# Squares that vanish on the high-spin state: the three half-filled orbitals of Co(CN)(NH₂) with its C–N3 bond stretched to 1.70 Å, taken as a quartet

Co(CN)(NH₂), linear at the metal, with its C–N3 bond stretched from 1.17 to 1.70 Å. It lies in the yz plane. We keep 3 electrons in 3 localized ROHF/def2-SVP orbitals of the quartet, and freeze the other 46. Half filled in the mean field: 1 = d(Co), 2 = dxz(Co), 3 = d′(Co).

H = Σ h_pq E_pq + ½ Σ (pq|rs) (E_pq E_rs − δ_qr E_ps), where E_pq = a†_p↑ a_q↑ + a†_p↓ a_q↓. It is defined by these rounded integrals, in millihartree, with h_pq = h_qp and (pq|rs) = (qp|rs) = (rs|pq). Any others are zero.
h11 = −2433, h22 = −2439, h33 = −2330, h13 = −31
(11|11) = 942, (11|22) = 898, (11|33) = 850, (22|22) = 946, (22|33) = 855, (33|33) = 919
(12|12) = 23, (13|13) = 42, (23|23) = 39
(11|13) = 26, (22|13) = 10, (33|13) = 25
(12|23) = 8

Proved bounds are rounded outwards. Means, estimates and other approximate numbers below are rounded one at a time, so a list of them can miss its exact total in the last digit, and one that shows as zero may just be small.

The determinant |↑↑↑⟩, with every spin up, is the only one with its spin, so it is an exact eigenstate. Its energy is E₀ = −2433 − 2439 − 2330 + 898 + 850 + 855 − 23 − 42 − 39 = −4703. Is it the lowest state of 3 electrons, and by how much? The aim is to decide that by writing H − E₀ as a sum of squares |A|² = A†A with nothing left over.

Diagonalizing in floating point finds no lower state, so try to prove that there is none.

## Which squares can appear

The squares must add up to zero in this state, so each A must annihilate it. Write E12 for E_pq with p = 1 and q = 2, n1 = E11 and T12 = E12 + E21. The state has no singlet pair to remove and no room to add one, so P_pp = a_p↓ a_p↑ and P_pq = a_q↓ a_p↑ + a_p↓ a_q↑ annihilate it, and so do their adjoints. No electron can move either, so E_pq − δ_pq annihilates it too. Operators that remove a triplet pair don't, so the repulsion of triplet pairs has to be disposed of in some other way. Between the pairs pq and rs it is (pr|qs) − (ps|qr), with the lower triangle
12: 875
13: 0, 808
23: −2, 0, 816

## Cancelling the triplet repulsion

Each electron has two partners, so for any symmetric matrix λ we may subtract λ(1) + λ(2) from the repulsion of every pair if we add 2 λ to h. With three orbitals, λ has just as many elements as the triplet matrix, and cancels it exactly. The diagonal needs λ_pp + λ_qq = (pp|qq) − (pq|pq), and the rest λ_pq = (pq|rr) − (pr|rq), where r is the third orbital:
λ11 = 433.5, λ22 = 441.5, λ33 = 374.5, λ13 = 2

What remains is H − E₀ = Σ M_xy P_x†P_y + f. Between the pairs pq and rs, M is half of (pr|qs) + (ps|qr) for the shifted repulsion:
P11: 75
P22: 23, 63
P33: 42, 39, 170
P12: 0, 0, 0, 23
P13: 24, 8, 23, 0, 42
P23: 0, 0, 0, 8, 0, 39
The one-electron part f vanishes in the high-spin state. With its highest level taken as zero, it is
f = 35 − 10 n1 − 25 n3 − 27 T13

## Paying for the one-electron part

Let N_s = Σ |P_pp|² + ½ Σ_{p<q} |P_pq|² count the singlet pairs. It equals (3.75 − S(S + 1))/2 for total spin S, and so does the same sum for the adjoints. Call the margin of a matrix the largest γ for which its quadratic form is still a sum of squares after subtracting γ N_s. It is the lowest eigenvalue between normalized pairs, which we round down and check exactly. M has the margin 39.1, but f favours pairing the electrons in its lowest eigenvectors, and has to be paid for first.

The squares of the adjoints supply one-electron terms. For different p, q and r,
P_pp P_pp† − P_pp† P_pp = 1 − n_p
P_pq P_pq† − P_pq† P_pq = 2 − n_p − n_q
P_pq P_pp† − P_pp† P_pq = −E_pq
P_rq P_rp† − P_rp† P_rq = −E_pq
So look for a symmetric Q with Σ Q_xy (P_y P_x† − P_x† P_y) = f, up to a multiple of the fixed number of electrons. Then what remains is Σ Q_xy P_y P_x† + Σ (M − Q)_xy P_x†P_y. The simplest solution pays for each level with its own P_pp, and for each hop with the P_pp of the lower of its two orbitals:
Q(P11, P11) = 10, Q(P33, P33) = 25, Q(P33, P13) = 27
Q has the margin −27.7 and M − Q has 27.1, so H − E₀ ≥ −0.6 N_s.

There are more unknowns than equations, so the other pairs can share the load. A numerical search for the largest total margin reaches about 39.2 (computed, not proved), and its rounded Q is
Q(P11, P11) = 8, Q(P22, P22) = 1, Q(P33, P33) = 16, Q(P12, P12) = 2, Q(P13, P13) = 12, Q(P23, P23) = 9, Q(P11, P33) = 11, Q(P11, P13) = 9, Q(P33, P13) = 14, Q(P12, P23) = 4
Q has the margin −0.4 and M − Q has 38.1, so H − E₀ ≥ 37.7 N_s.

## Result

So it is proved that the multiplet with S = 3/2 is the only ground state of this Hamiltonian, as Hund's first rule would suggest, with the energy −4703 exactly, and that every other spin lies above it by at least the amount in the table. Only these orbitals take part, and they were optimized for one spin, so this doesn't settle the molecule's own spin.
The last column comes from diagonalizing in floating point, and isn't part of the proof.

| S | N_s | lower bound on its energy minus E₀ | computed |
| --- | --- | --- | --- |
| 1/2 | 1.5 | 56.55 | 78.4 |

# The same method for the three half-filled orbitals of Co(CN)(NH₂) with its C–N3 bond stretched to 2.05 Å, taken as a quartet

Co(CN)(NH₂), linear at the metal, with its C–N3 bond stretched from 1.17 to 2.05 Å. It lies in the yz plane. We keep 3 electrons in 3 localized ROHF/def2-SVP orbitals of the quartet, and freeze the other 46. Half filled in the mean field: 1 = d(Co), 2 = dxz(Co), 3 = d′(Co).

H = Σ h_pq E_pq + ½ Σ (pq|rs) (E_pq E_rs − δ_qr E_ps), where E_pq = a†_p↑ a_q↑ + a†_p↓ a_q↓. It is defined by these rounded integrals, in millihartree, with h_pq = h_qp and (pq|rs) = (qp|rs) = (rs|pq). Any others are zero.
h11 = −2411, h22 = −2428, h33 = −2310, h13 = −34
(11|11) = 936, (11|22) = 897, (11|33) = 849, (22|22) = 948, (22|33) = 857, (33|33) = 923
(12|12) = 22, (13|13) = 42, (23|23) = 40
(11|13) = 26, (22|13) = 12, (33|13) = 25
(12|23) = 7

The determinant |↑↑↑⟩, with every spin up, is the only one with its spin, so it is an exact eigenstate. Its energy is E₀ = −2411 − 2428 − 2310 + 897 + 849 + 857 − 22 − 42 − 40 = −4650. Is it the lowest state of 3 electrons, and by how much? The aim is to decide that by writing H − E₀ as a sum of squares |A|² = A†A with nothing left over.

Diagonalizing in floating point finds no lower state, so try to prove that there is none.

## Which squares can appear

The state has no singlet pair to remove and no room to add one, so P_pp = a_p↓ a_p↑ and P_pq = a_q↓ a_p↑ + a_p↓ a_q↑ annihilate it, and so do their adjoints. Operators that remove a triplet pair don't, so the repulsion of triplet pairs has to be disposed of in some other way. Between the pairs pq and rs it is (pr|qs) − (ps|qr), with the lower triangle
12: 875
13: 0, 807
23: −5, 0, 817

## Cancelling the triplet repulsion

Each electron has two partners, so for any symmetric matrix λ we may subtract λ(1) + λ(2) from the repulsion of every pair if we add 2 λ to h. The diagonal needs λ_pp + λ_qq = (pp|qq) − (pq|pq), and the rest λ_pq = (pq|rr) − (pr|rq), where r is the third orbital:
λ11 = 432.5, λ22 = 442.5, λ33 = 374.5, λ13 = 5

What remains is H − E₀ = Σ M_xy P_x†P_y + f. Between the pairs pq and rs, M is half of (pr|qs) + (ps|qr) for the shifted repulsion:
P11: 71
P22: 22, 63
P33: 42, 40, 174
P12: 0, 0, 0, 22
P13: 21, 7, 20, 0, 42
P23: 0, 0, 0, 7, 0, 40
The one-electron part f vanishes in the high-spin state. With its highest level taken as zero, it is
f = 21 − 3 n1 − 18 n3 − 24 T13

## Paying for the one-electron part

Let N_s = Σ |P_pp|² + ½ Σ_{p<q} |P_pq|² count the singlet pairs. It equals (3.75 − S(S + 1))/2 for total spin S, and so does the same sum for the adjoints. M has the margin 39.1, but f favours pairing the electrons in its lowest eigenvectors, and has to be paid for first.

The simplest solution pays for each level with its own P_pp, and for each hop with the P_pp of the lower of its two orbitals:
Q(P11, P11) = 3, Q(P33, P33) = 18, Q(P33, P13) = 24
Q has the margin −26.2 and M − Q has 33.5, so H − E₀ ≥ 7.3 N_s.

A numerical search for the largest total margin reaches about 39.2 (computed, not proved), and its rounded Q is
Q(P11, P11) = 6, Q(P33, P33) = 6, Q(P12, P12) = 2, Q(P13, P13) = 14, Q(P23, P23) = 17, Q(P11, P33) = 6, Q(P11, P13) = 9, Q(P33, P13) = 9, Q(P12, P23) = 6
Q has the margin −0.3 and M − Q has 39.3, so H − E₀ ≥ 39 N_s.

## Result

So it is proved that the multiplet with S = 3/2 is the only ground state of this Hamiltonian, as Hund's first rule would suggest, with the energy −4650 exactly, and that every other spin lies above it by at least the amount in the table. Only these orbitals take part, and they were optimized for one spin, so this doesn't settle the molecule's own spin.
The last column comes from diagonalizing in floating point, and isn't part of the proof.

| S | N_s | lower bound on its energy minus E₀ | computed |
| --- | --- | --- | --- |
| 1/2 | 1.5 | 58.5 | 76.7 |

# The same method for the three half-filled orbitals of Co(CN)(NH₂) with its C–N3 bond stretched to 3.05 Å, taken as a quartet

Co(CN)(NH₂), linear at the metal, with its C–N3 bond stretched from 1.17 to 3.05 Å. It lies in the yz plane. We keep 3 electrons in 3 localized ROHF/def2-SVP orbitals of the quartet, and freeze the other 46. Half filled in the mean field: 1 = d(Co), 2 = dxz(Co), 3 = d′(Co).

H = Σ h_pq E_pq + ½ Σ (pq|rs) (E_pq E_rs − δ_qr E_ps), where E_pq = a†_p↑ a_q↑ + a†_p↓ a_q↓. It is defined by these rounded integrals, in millihartree, with h_pq = h_qp and (pq|rs) = (qp|rs) = (rs|pq). Any others are zero.
h11 = −2420, h22 = −2438, h33 = −2323, h13 = −36
(11|11) = 932, (11|22) = 895, (11|33) = 849, (22|22) = 946, (22|33) = 857, (33|33) = 926
(12|12) = 22, (13|13) = 42, (23|23) = 40
(11|13) = 26, (22|13) = 13, (33|13) = 26
(12|23) = 6

The determinant |↑↑↑⟩, with every spin up, is the only one with its spin, so it is an exact eigenstate. Its energy is E₀ = −2420 − 2438 − 2323 + 895 + 849 + 857 − 22 − 42 − 40 = −4684. Is it the lowest state of 3 electrons, and by how much? The aim is to decide that by writing H − E₀ as a sum of squares |A|² = A†A with nothing left over.

Diagonalizing in floating point finds no lower state, so try to prove that there is none.

## Which squares can appear

The state has no singlet pair to remove and no room to add one, so P_pp = a_p↓ a_p↑ and P_pq = a_q↓ a_p↑ + a_p↓ a_q↑ annihilate it, and so do their adjoints. Operators that remove a triplet pair don't, so the repulsion of triplet pairs has to be disposed of in some other way. Between the pairs pq and rs it is (pr|qs) − (ps|qr), with the lower triangle
12: 873
13: 0, 807
23: −7, 0, 817

## Cancelling the triplet repulsion

Each electron has two partners, so for any symmetric matrix λ we may subtract λ(1) + λ(2) from the repulsion of every pair if we add 2 λ to h. The diagonal needs λ_pp + λ_qq = (pp|qq) − (pq|pq), and the rest λ_pq = (pq|rr) − (pr|rq), where r is the third orbital:
λ11 = 431.5, λ22 = 441.5, λ33 = 375.5, λ13 = 7

What remains is H − E₀ = Σ M_xy P_x†P_y + f. Between the pairs pq and rs, M is half of (pr|qs) + (ps|qr) for the shifted repulsion:
P11: 69
P22: 22, 63
P33: 42, 40, 175
P12: 0, 0, 0, 22
P13: 19, 6, 19, 0, 42
P23: 0, 0, 0, 6, 0, 40
The one-electron part f vanishes in the high-spin state. With its highest level taken as zero, it is
f = 19 − 2 n1 − 17 n3 − 22 T13

## Paying for the one-electron part

Let N_s = Σ |P_pp|² + ½ Σ_{p<q} |P_pq|² count the singlet pairs. It equals (3.75 − S(S + 1))/2 for total spin S, and so does the same sum for the adjoints. M has the margin 39.6, but f favours pairing the electrons in its lowest eigenvectors, and has to be paid for first.

The simplest solution pays for each level with its own P_pp, and for each hop with the P_pp of the lower of its two orbitals:
Q(P11, P11) = 2, Q(P33, P33) = 17, Q(P33, P13) = 22
Q has the margin −23.8 and M − Q has 35.5, so H − E₀ ≥ 11.7 N_s.

A numerical search for the largest total margin reaches about 39.6 (computed, not proved), and its rounded Q is
Q(P11, P11) = 5, Q(P33, P33) = 8, Q(P12, P12) = 2, Q(P13, P13) = 11, Q(P23, P23) = 14, Q(P11, P33) = 6, Q(P11, P13) = 7, Q(P33, P13) = 10, Q(P12, P23) = 5
Q has the margin −0.8 and M − Q has 39.3, so H − E₀ ≥ 38.5 N_s.

## Result

So it is proved that the multiplet with S = 3/2 is the only ground state of this Hamiltonian, as Hund's first rule would suggest, with the energy −4684 exactly, and that every other spin lies above it by at least the amount in the table. Only these orbitals take part, and they were optimized for one spin, so this doesn't settle the molecule's own spin.
The last column comes from diagonalizing in floating point, and isn't part of the proof.

| S | N_s | lower bound on its energy minus E₀ | computed |
| --- | --- | --- | --- |
| 1/2 | 1.5 | 57.75 | 76.1 |

# The same method for the four half-filled orbitals of MnO(NO) with its Mn–O2 bond stretched to 1.85 Å, taken as a quintet

MnO(NO), linear at the metal, with its Mn–O2 bond stretched from 1.61 to 1.85 Å. It lies along z. Bond lengths in Å: Mn–N 1.70. We keep 4 electrons in 4 localized ROHF/def2-SVP orbitals of the quintet, and freeze the other 44. Half filled in the mean field: 1 = dπ(Mn), 2 = dxy(Mn), 3 = dx²−y²(Mn), 4 = dz²(Mn). Only the repulsion integrals that round to at least 3 millihartree in size are kept, and the mean field of the others is included in h.

H = Σ h_pq E_pq + ½ Σ (pq|rs) (E_pq E_rs − δ_qr E_ps), where E_pq = a†_p↑ a_q↑ + a†_p↓ a_q↓. It is defined by these rounded integrals, in millihartree, with h_pq = h_qp and (pq|rs) = (qp|rs) = (rs|pq). Any others are zero.
h11 = −2946, h22 = −3030, h33 = −3032, h44 = −2799, h24 = −18
(11|11) = 841, (11|22) = 796, (11|33) = 797, (11|44) = 761, (22|22) = 889, (22|33) = 850, (22|44) = 754, (33|33) = 889, (33|44) = 754, (44|44) = 767
(12|12) = 35, (13|13) = 34, (14|14) = 21, (23|23) = 19, (24|24) = 36, (34|34) = 36
(11|24) = 14
(12|14) = −7

The determinant |↑↑↑↑⟩, with every spin up, is the only one with its spin, so it is an exact eigenstate. Its energy is E₀ = −2946 − 3030 − 3032 − 2799 + 796 + 797 + 761 + 850 + 754 + 754 − 35 − 34 − 21 − 19 − 36 − 36 = −7276. Is it the lowest state of 4 electrons, and by how much? The aim is to decide that by writing H − E₀ as a sum of squares |A|² = A†A with nothing left over.

Diagonalizing in floating point finds no lower state, so try to prove that there is none.

## Which squares can appear

The state has no singlet pair to remove and no room to add one, so P_pp = a_p↓ a_p↑ and P_pq = a_q↓ a_p↑ + a_p↓ a_q↑ annihilate it, and so do their adjoints. Operators that remove a triplet pair don't, so the repulsion of triplet pairs has to be disposed of in some other way. Between the pairs pq and rs it is (pr|qs) − (ps|qr), with the lower triangle
12: 761
13: 0, 763
14: 21, 0, 740
23: 0, 0, 0, 831
24: 0, 0, 0, 0, 718
34: 0, 0, 0, 0, 0, 718

## Cancelling the triplet repulsion

Each electron has three partners, so for any symmetric matrix λ we may subtract λ(1) + λ(2) from the repulsion of every pair if we add 3 λ to h. The least-squares choice is λ = (v − tr v/6)/2, where v_pq = Σ_r ((pq|rr) − (pr|rq)) is the mean field. Rounded, it is
λ11 = 377, λ22 = 400, λ33 = 401, λ44 = 333, λ24 = 11

That leaves a much smaller triplet repulsion w,
12: −16
13: 0, −15
14: 10, 0, 30
23: 0, 0, 0, 30
24: 0, 0, 0, 0, −15
34: 0, 0, 0, 11, 0, −16
Take w_pq,rs to be antisymmetric in p, q and in r, s. Up to one-electron terms, this repulsion is ¼ Σ w_pq,rs (E_rp − δ_rp)†(E_qs − δ_qs), summed over all four indices, which is a quadratic form in operators that annihilate the state. Its lowest eigenvalue is at least −8.9, so it becomes a sum of squares when 8.9 Σ |E_pq − δ_pq|² is added. That sum is four times the number of singlet pairs, so 35.6 comes off the energy of every singlet pair. The one-electron terms, ¾ Σ w_pr,qr E_pq, are −0.75 n1 − 0.75 n2 − 0.75 n3 − 0.75 n4 − 0.75 T24, and they join h.

What remains is H − E₀ ≥ Σ M_xy P_x†P_y + f. Between the pairs pq and rs, M is half of (pr|qs) + (ps|qr) for the shifted repulsion, less 35.6 on the diagonal for each P_pp and 17.8 for each P_pq, as those have the squared norm 2:
P11: 51.4
P22: 35, 53.4
P33: 34, 19, 51.4
P44: 21, 36, 36, 65.4
P12: 0, 0, 0, 0, 9.2
P13: 0, 0, 0, 0, 0, 8.7
P14: 0, 0, 0, 0, −2, 0, 18.2
P23: 0, 0, 0, 0, 0, 0, 0, 16.2
P24: −7, −11, 0, −11, 0, 0, 0, 0, 10.7
P34: 0, 0, 0, 0, 0, 0, 0, −5.5, 0, 10.2
The one-electron part f vanishes in the high-spin state. With its highest level taken as zero, it is
f = 74 − 15 n1 − 30 n2 − 29 n3 + 14.25 T24

## Paying for the one-electron part

Let N_s = Σ |P_pp|² + ½ Σ_{p<q} |P_pq|² count the singlet pairs. It equals (6 − S(S + 1))/2 for total spin S, and so does the same sum for the adjoints. M has the margin 2.8, but f favours pairing the electrons in its lowest eigenvectors, and has to be paid for first.

The simplest solution pays for each level with its own P_pp, and for each hop with the P_pp of the lower of its two orbitals:
Q(P11, P11) = 15, Q(P22, P22) = 30, Q(P33, P33) = 29, Q(P22, P24) = −14.25
Q has the margin −10.2 and M − Q has −20.9, so H − E₀ ≥ −31.1 N_s.

A numerical search for the largest total margin reaches about 2.9 (computed, not proved), and its rounded Q is
Q(P11, P11) = 5, Q(P22, P22) = 13, Q(P33, P33) = 11, Q(P44, P44) = 1, Q(P12, P12) = 8, Q(P13, P13) = 7, Q(P14, P14) = 2, Q(P23, P23) = 15, Q(P24, P24) = 1, Q(P34, P34) = 3, Q(P11, P22) = 3, Q(P11, P33) = 2, Q(P11, P24) = −1, Q(P22, P33) = −9, Q(P22, P24) = −3.25, Q(P33, P24) = 3, Q(P12, P14) = −4, Q(P23, P34) = −7
Q has the margin −0.6 and M − Q has 1.6, so H − E₀ ≥ N_s.

## Result

So it is proved that the multiplet with S = 2 is the only ground state of this Hamiltonian, as Hund's first rule would suggest, with the energy −7276 exactly, and that every other spin lies above it by at least the amount in the table. Only these orbitals take part, and they were optimized for one spin, so this doesn't settle the molecule's own spin.
The last column comes from diagonalizing in floating point, and isn't part of the proof.

| S | N_s | lower bound on its energy minus E₀ | computed |
| --- | --- | --- | --- |
| 1 | 2 | 2 | 99.2 |
| 0 | 3 | 3 | 139.0 |

# The same method for the four half-filled orbitals of MnO(NO) with its Mn–O2 bond stretched to 2.45 Å, taken as a quintet

MnO(NO), linear at the metal, with its Mn–O2 bond stretched from 1.61 to 2.45 Å. It lies along z. We keep 4 electrons in 4 localized ROHF/def2-SVP orbitals of the quintet, and freeze the other 44. Half filled in the mean field: 1 = dπ(Mn), 2 = d(Mn), 3 = dx²−y²(Mn), 4 = d′(Mn).

H = Σ h_pq E_pq + ½ Σ (pq|rs) (E_pq E_rs − δ_qr E_ps), where E_pq = a†_p↑ a_q↑ + a†_p↓ a_q↓. It is defined by these rounded integrals, in millihartree, with h_pq = h_qp and (pq|rs) = (qp|rs) = (rs|pq). Any others are zero.
h11 = −2749, h22 = −2781, h33 = −2797, h44 = −2593, h24 = 63
(11|11) = 815, (11|22) = 773, (11|33) = 769, (11|44) = 725, (22|22) = 830, (22|33) = 799, (22|44) = 721, (33|33) = 852, (33|44) = 738, (44|44) = 751
(12|12) = 25, (13|13) = 32, (14|14) = 27, (23|23) = 21, (24|24) = 35, (34|34) = 32
(11|24) = −5, (22|24) = −23, (33|24) = −36, (44|24) = −24
(12|14) = −9, (23|34) = 6

The determinant |↑↑↑↑⟩, with every spin up, is the only one with its spin, so it is an exact eigenstate. Its energy is E₀ = −2749 − 2781 − 2797 − 2593 + 773 + 769 + 725 + 799 + 721 + 738 − 25 − 32 − 27 − 21 − 35 − 32 = −6567. Is it the lowest state of 4 electrons, and by how much? The aim is to decide that by writing H − E₀ as a sum of squares |A|² = A†A with nothing left over.

Diagonalizing in floating point finds no lower state, so try to prove that there is none.

## Which squares can appear

The state has no singlet pair to remove and no room to add one, so P_pp = a_p↓ a_p↑ and P_pq = a_q↓ a_p↑ + a_p↓ a_q↑ annihilate it, and so do their adjoints. Operators that remove a triplet pair don't, so the repulsion of triplet pairs has to be disposed of in some other way. Between the pairs pq and rs it is (pr|qs) − (ps|qr), with the lower triangle
12: 748
13: 0, 737
14: 4, 0, 698
23: 0, 0, 0, 778
24: 0, 0, 0, 0, 686
34: 0, 0, 0, 42, 0, 706

## Cancelling the triplet repulsion

Each electron has three partners, so for any symmetric matrix λ we may subtract λ(1) + λ(2) from the repulsion of every pair if we add 3 λ to h. The least-squares choice is λ = (v − tr v/6)/2, where v_pq = Σ_r ((pq|rr) − (pr|rq)) is the mean field. Rounded, it is
λ11 = 366, λ22 = 381, λ33 = 385, λ44 = 320, λ24 = −19

That leaves a much smaller triplet repulsion w,
12: 1
13: 0, −14
14: 23, 0, 12
23: 0, 0, 0, 12
24: 0, 0, 0, 0, −15
34: 0, 0, 0, 23, 0, 1
Up to one-electron terms, this repulsion is ¼ Σ w_pq,rs (E_rp − δ_rp)†(E_qs − δ_qs), summed over all four indices, which is a quadratic form in operators that annihilate the state. Its lowest eigenvalue is at least −8.2, so it becomes a sum of squares when 8.2 Σ |E_pq − δ_pq|² is added. That sum is four times the number of singlet pairs, so 32.8 comes off the energy of every singlet pair. The one-electron terms, ¾ Σ w_pr,qr E_pq, are −0.75 n1 − 1.5 n2 − 0.75 n3 − 1.5 n4, and they join h.

What remains is H − E₀ ≥ Σ M_xy P_x†P_y + f. Between the pairs pq and rs, M is half of (pr|qs) + (ps|qr) for the shifted repulsion, less 32.8 on the diagonal for each P_pp and 16.4 for each P_pq, as those have the squared norm 2:
P11: 50.2
P22: 25, 35.2
P33: 32, 21, 49.2
P44: 27, 35, 32, 78.2
P12: 0, 0, 0, 0, 9.1
P13: 0, 0, 0, 0, 0, 8.6
P14: 0, 0, 0, 0, 2.5, 0, 16.6
P23: 0, 0, 0, 0, 0, 0, 0, 10.6
P24: −9, −4, 6, −5, 0, 0, 0, 0, 11.1
P34: 0, 0, 0, 0, 0, 0, 0, −5.5, 0, 16.1
The one-electron part f vanishes in the high-spin state. With its highest level taken as zero, it is
f = 30.5 − 17.25 n1 − 5 n2 − 8.25 n3 + 6 T24

## Paying for the one-electron part

Let N_s = Σ |P_pp|² + ½ Σ_{p<q} |P_pq|² count the singlet pairs. It equals (6 − S(S + 1))/2 for total spin S, and so does the same sum for the adjoints. M has the margin 3.8, but f favours pairing the electrons in its lowest eigenvectors, and has to be paid for first.

The simplest solution pays for each level with its own P_pp, and for each hop with the P_pp of the lower of its two orbitals:
Q(P11, P11) = 17.25, Q(P22, P22) = 5, Q(P33, P33) = 8.25, Q(P22, P24) = −6
Q has the margin −6.4 and M − Q has −7.1, so H − E₀ ≥ −13.5 N_s.

A numerical search for the largest total margin reaches about 3.8 (computed, not proved), and its rounded Q is
Q(P11, P11) = 10, Q(P22, P22) = 1.75, Q(P33, P33) = 2, Q(P44, P44) = 1.75, Q(P12, P12) = 4, Q(P13, P13) = 7, Q(P14, P14) = 2, Q(P23, P23) = 4, Q(P24, P24) = 1, Q(P34, P34) = 1, Q(P11, P22) = 1, Q(P11, P33) = 3, Q(P11, P24) = −3, Q(P22, P24) = −1, Q(P33, P24) = −1, Q(P12, P14) = −3, Q(P23, P34) = −2
Q has the margin −0.4 and M − Q has 3, so H − E₀ ≥ 2.6 N_s.

## Result

So it is proved that the multiplet with S = 2 is the only ground state of this Hamiltonian, as Hund's first rule would suggest, with the energy −6567 exactly, and that every other spin lies above it by at least the amount in the table. Only these orbitals take part, and they were optimized for one spin, so this doesn't settle the molecule's own spin.
The last column comes from diagonalizing in floating point, and isn't part of the proof.

| S | N_s | lower bound on its energy minus E₀ | computed |
| --- | --- | --- | --- |
| 1 | 2 | 5.2 | 92.0 |
| 0 | 3 | 7.8 | 128.7 |

# The same method for the four half-filled orbitals of MnO(NO) with its Mn–O2 bond stretched to 2.90 Å, taken as a quintet

MnO(NO), linear at the metal, with its Mn–O2 bond stretched from 1.61 to 2.90 Å. It lies along z. We keep 4 electrons in 4 localized ROHF/def2-SVP orbitals of the quintet, and freeze the other 44. Half filled in the mean field: 1 = dπ′(Mn), 2 = d(Mn), 3 = dx²−y²(Mn), 4 = sd(Mn).

H = Σ h_pq E_pq + ½ Σ (pq|rs) (E_pq E_rs − δ_qr E_ps), where E_pq = a†_p↑ a_q↑ + a†_p↓ a_q↓. It is defined by these rounded integrals, in millihartree, with h_pq = h_qp and (pq|rs) = (qp|rs) = (rs|pq). Any others are zero.
h11 = −2564, h22 = −2495, h33 = −2608, h44 = −2346, h24 = −179
(11|11) = 794, (11|22) = 727, (11|33) = 751, (11|44) = 673, (22|22) = 738, (22|33) = 737, (22|44) = 650, (33|33) = 833, (33|44) = 708, (44|44) = 687
(12|12) = 19, (13|13) = 31, (14|14) = 28, (23|23) = 24, (24|24) = 34, (34|34) = 25
(11|24) = 48, (22|24) = 59, (33|24) = 74, (44|24) = 57
(12|14) = 8, (23|34) = −7

The determinant |↑↑↑↑⟩, with every spin up, is the only one with its spin, so it is an exact eigenstate. Its energy is E₀ = −2564 − 2495 − 2608 − 2346 + 727 + 751 + 673 + 737 + 650 + 708 − 19 − 31 − 28 − 24 − 34 − 25 = −5928. Is it the lowest state of 4 electrons, and by how much? The aim is to decide that by writing H − E₀ as a sum of squares |A|² = A†A with nothing left over.

Diagonalizing in floating point finds no lower state, so try to prove that there is none.

## Which squares can appear

The state has no singlet pair to remove and no room to add one, so P_pp = a_p↓ a_p↑ and P_pq = a_q↓ a_p↑ + a_p↓ a_q↑ annihilate it, and so do their adjoints. Operators that remove a triplet pair don't, so the repulsion of triplet pairs has to be disposed of in some other way. Between the pairs pq and rs it is (pr|qs) − (ps|qr), with the lower triangle
12: 708
13: 0, 720
14: 40, 0, 645
23: 0, 0, 0, 713
24: 0, 0, 0, 0, 616
34: 0, 0, 0, −81, 0, 683

## Cancelling the triplet repulsion

Each electron has three partners, so for any symmetric matrix λ we may subtract λ(1) + λ(2) from the repulsion of every pair if we add 3 λ to h. The least-squares choice is λ = (v − tr v/6)/2, where v_pq = Σ_r ((pq|rr) − (pr|rq)) is the mean field. Rounded, it is
λ11 = 356, λ22 = 338, λ33 = 377, λ44 = 291, λ24 = 61

That leaves a much smaller triplet repulsion w,
12: 14
13: 0, −13
14: −21, 0, −2
23: 0, 0, 0, −2
24: 0, 0, 0, 0, −13
34: 0, 0, 0, −20, 0, 15
Up to one-electron terms, this repulsion is ¼ Σ w_pq,rs (E_rp − δ_rp)†(E_qs − δ_qs), summed over all four indices, which is a quadratic form in operators that annihilate the state. Its lowest eigenvalue is at least −7.9, so it becomes a sum of squares when 7.9 Σ |E_pq − δ_pq|² is added. That sum is four times the number of singlet pairs, so 31.6 comes off the energy of every singlet pair. The one-electron terms, ¾ Σ w_pr,qr E_pq, are −0.75 n1 − 0.75 n2 − 0.75 T24, and they join h.

What remains is H − E₀ ≥ Σ M_xy P_x†P_y + f. Between the pairs pq and rs, M is half of (pr|qs) + (ps|qr) for the shifted repulsion, less 31.6 on the diagonal for each P_pp and 15.8 for each P_pq, as those have the squared norm 2:
P11: 50.4
P22: 19, 30.4
P33: 31, 24, 47.4
P44: 28, 34, 25, 73.4
P12: 0, 0, 0, 0, 10.2
P13: 0, 0, 0, 0, 0, 8.7
P14: 0, 0, 0, 0, −2.5, 0, 11.2
P23: 0, 0, 0, 0, 0, 0, 0, 7.2
P24: 8, −2, −7, −4, 0, 0, 0, 0, 11.7
P34: 0, 0, 0, 0, 0, 0, 0, 3, 0, 16.7
The one-electron part f vanishes in the high-spin state. With its highest level taken as zero, it is
f = 36.5 − 23.75 n1 − 8.75 n2 − 4 n3 + 3.25 T24

## Paying for the one-electron part

Let N_s = Σ |P_pp|² + ½ Σ_{p<q} |P_pq|² count the singlet pairs. It equals (6 − S(S + 1))/2 for total spin S, and so does the same sum for the adjoints. M has the margin 3.6, but f favours pairing the electrons in its lowest eigenvectors, and has to be paid for first.

The simplest solution pays for each level with its own P_pp, and for each hop with the P_pp of the lower of its two orbitals:
Q(P11, P11) = 23.75, Q(P22, P22) = 8.75, Q(P33, P33) = 4, Q(P22, P24) = −3.25
Q has the margin −2 and M − Q has −7.2, so H − E₀ ≥ −9.2 N_s.

A numerical search for the largest total margin reaches about 3.7 (computed, not proved), and its rounded Q is
Q(P11, P11) = 12, Q(P22, P22) = 1, Q(P33, P33) = 0.25, Q(P44, P44) = 0.25, Q(P12, P12) = 8, Q(P13, P13) = 6, Q(P24, P24) = 2, Q(P11, P22) = −3, Q(P11, P33) = 1, Q(P11, P24) = 5, Q(P22, P24) = −1.25, Q(P12, P14) = −2
Q has the margin −1 and M − Q has 4, so H − E₀ ≥ 3 N_s.

## Result

So it is proved that the multiplet with S = 2 is the only ground state of this Hamiltonian, as Hund's first rule would suggest, with the energy −5928 exactly, and that every other spin lies above it by at least the amount in the table. Only these orbitals take part, and they were optimized for one spin, so this doesn't settle the molecule's own spin.
The last column comes from diagonalizing in floating point, and isn't part of the proof.

| S | N_s | lower bound on its energy minus E₀ | computed |
| --- | --- | --- | --- |
| 1 | 2 | 6 | 86.5 |
| 0 | 3 | 9 | 124.9 |